O(2) quantum rotors on the square lattice

Each site of the infinite square lattice has a unit vector n with 2 components, whose squared angular momentum L² has levels l². A site has 4 neighbours.
H = ½ Σ L_i² − 0.2 Σ_⟨ij⟩ n_i·n_j.
Bound the ground-state energy per site, e.

Bounds are rounded outwards (lower ones down, upper ones up). Gaps come from the printed bounds.

Write the coupling as −0.4n·γn, where the matrix γ has 1/4 on bonds. Then −1 ≤ γ ≤ 1, and dropping L² gives e ≥ −0.4. Next give each bond the share |γ_ij| of its ends' kinetic energy. Its ground state is rotation invariant, and there it is |γ_ij| times the pendulum L² − 0.8 cos θ, with cos θ = n_i·n_j, which is tridiagonal on the zonal harmonics C_l, since cos θ C_l = ½(C_(l+1) + C_|l−1|). Its off-diagonal entries are negative, so putting any positive numbers in place of the C_l bounds it by the least ratio of a row's value to its C_l. Successive ratios C_l/C_(l−1) = 0.327, 0.0943, 0.0452, 1, 1, … give at least −0.2616. The shares add up to ½ per site, so e ≥ −0.131.

Completing a square gives L_i² ≥ div F_i − F_i² for any tangent field F_i. For a matrix B = b(γ), let F_i be the part of (Bn)_i tangent to the sphere, and s = n_i·(Bn)_i. Then L_i² ≥ B_ii − s + s² − (Bn)_i², and s² − s ≥ −1/4. What is left of H is a quadratic form in unit vectors, which its extreme eigenvalue bounds, so
e ≥ ½ tr b − 1/8 − ½ max(b² + 0.8γ),
with the trace taken per site and the maximum over −1 ≤ γ ≤ 1. Closed walks give tr γ² = 4/4² = 1/4, tr γ⁴ = 36/4⁴ and tr γ⁶ = 400/4⁶, while tr γ = tr γ³ = tr γ⁵ = 0.
b = 0.806 − 0.496γ has tr b = 0.806 and b² + 0.8γ = 0.649636 + 0.000448γ + 0.246016γ² ≤ 0.8961, so e ≥ −0.171.
b = 0.901 − 0.507γ − 0.229γ² has tr b = 0.84375 and b² + 0.8γ = 0.811801 − 0.113614γ − 0.155609γ² + 0.232206γ³ + 0.052441γ⁴ ≤ 0.8273, so e ≥ −0.117.
b = 0.902 − 0.443γ − 0.209γ² − 0.134γ³ has tr b = 0.84975 and b² + 0.8γ = 0.813604 + 0.000828γ − 0.180787γ² − 0.056562γ³ + 0.162405γ⁴ + 0.056012γ⁵ + 0.017956γ⁶ ≤ 0.8137, so e ≥ −0.107.
The spherical model's b = √(0.8 − 0.8γ) has tr b ≥ 0.8569 by Gauss quadrature, so e ≥ −0.097, which is the spin-wave energy less 1/8.

From above, independent rotors with |ψ|² = exp(κ cos θ) have ⟨cos θ⟩ = m(κ) = I₁(κ)/I₀(κ) and energy (1/8)κm − 0.4m². At κ = 1.5, m = 0.5961 and e ≤ −0.030. Let h = 0.8γn. The Jastrow state |ψ|² = exp(½β Σ n·h) has, by parts, the energy ((1/8)β − ½)⟨n·h⟩. Take β = 1.6. Given the neighbours, n·h has the mean |h|m(β|h|). As m(x)/x falls, |h| ≤ 0.8, and ⟨h²⟩ ≥ 0.16 by Griffiths' inequality, ⟨n·h⟩ ≥ 0.2m(1.28) ≥ 0.1073, and e ≤ −0.032.

The table collects the lower bounds, by the degree of b. Gaps to −0.032 are relative to the best trial state's |e|, 0.032.
method | e ≥ | gap | seconds
single bonds | −0.131 | 309% | –
degree 1 | −0.171 | 434% | 0.01
degree 2 | −0.117 | 266% | 0.009
degree 3 | −0.107 | 234% | 0.01
degree 5 | −0.101 | 216% | 0.02
degree 8 | −0.098 | 206% | 0.05
square root | −0.097 | 203% | 0.08
So −0.097 ≤ e ≤ −0.032. Second-order perturbation theory gives −(2 × 0.04)/2 ≈ −0.040, which isn't excluded. Spin waves give −0.4 + 1/2 × 0.857 ≈ 0.03, above a trial state.
The structure factor S(k) averages to n² = 1 over the zone. For k ≠ 0, reflection positivity caps each component's susceptibility at 1/ε, with ε = 0.8(1 − γ(k)), and its double commutator with H is 1/2. So S(k) ≤ ½√(2/ε), whose average is at most ½√2 × 1.44. That is 1.02, which doesn't prove long-range order.

With the coupling scaled, and the better lower bound's gap relative to the size of the upper bound:
factor | e ≥ (bonds) | e ≥ (square root) | e ≤ | state | gap
1/8 | −0.00250 | −0.00126 | −0.00062 | Jastrow | 103%
1/4 | −0.00985 | −0.00512 | −0.00245 | Jastrow | 109%
1/2 | −0.0376 | −0.0221 | −0.0093 | Jastrow | 138%
2 | −0.390 | −0.320 | −0.229 | product | 40%
4 | −1.002 | −0.869 | −0.764 | product | 14%
16 | −5.172 | −4.812 | −4.673 | product | 3.0%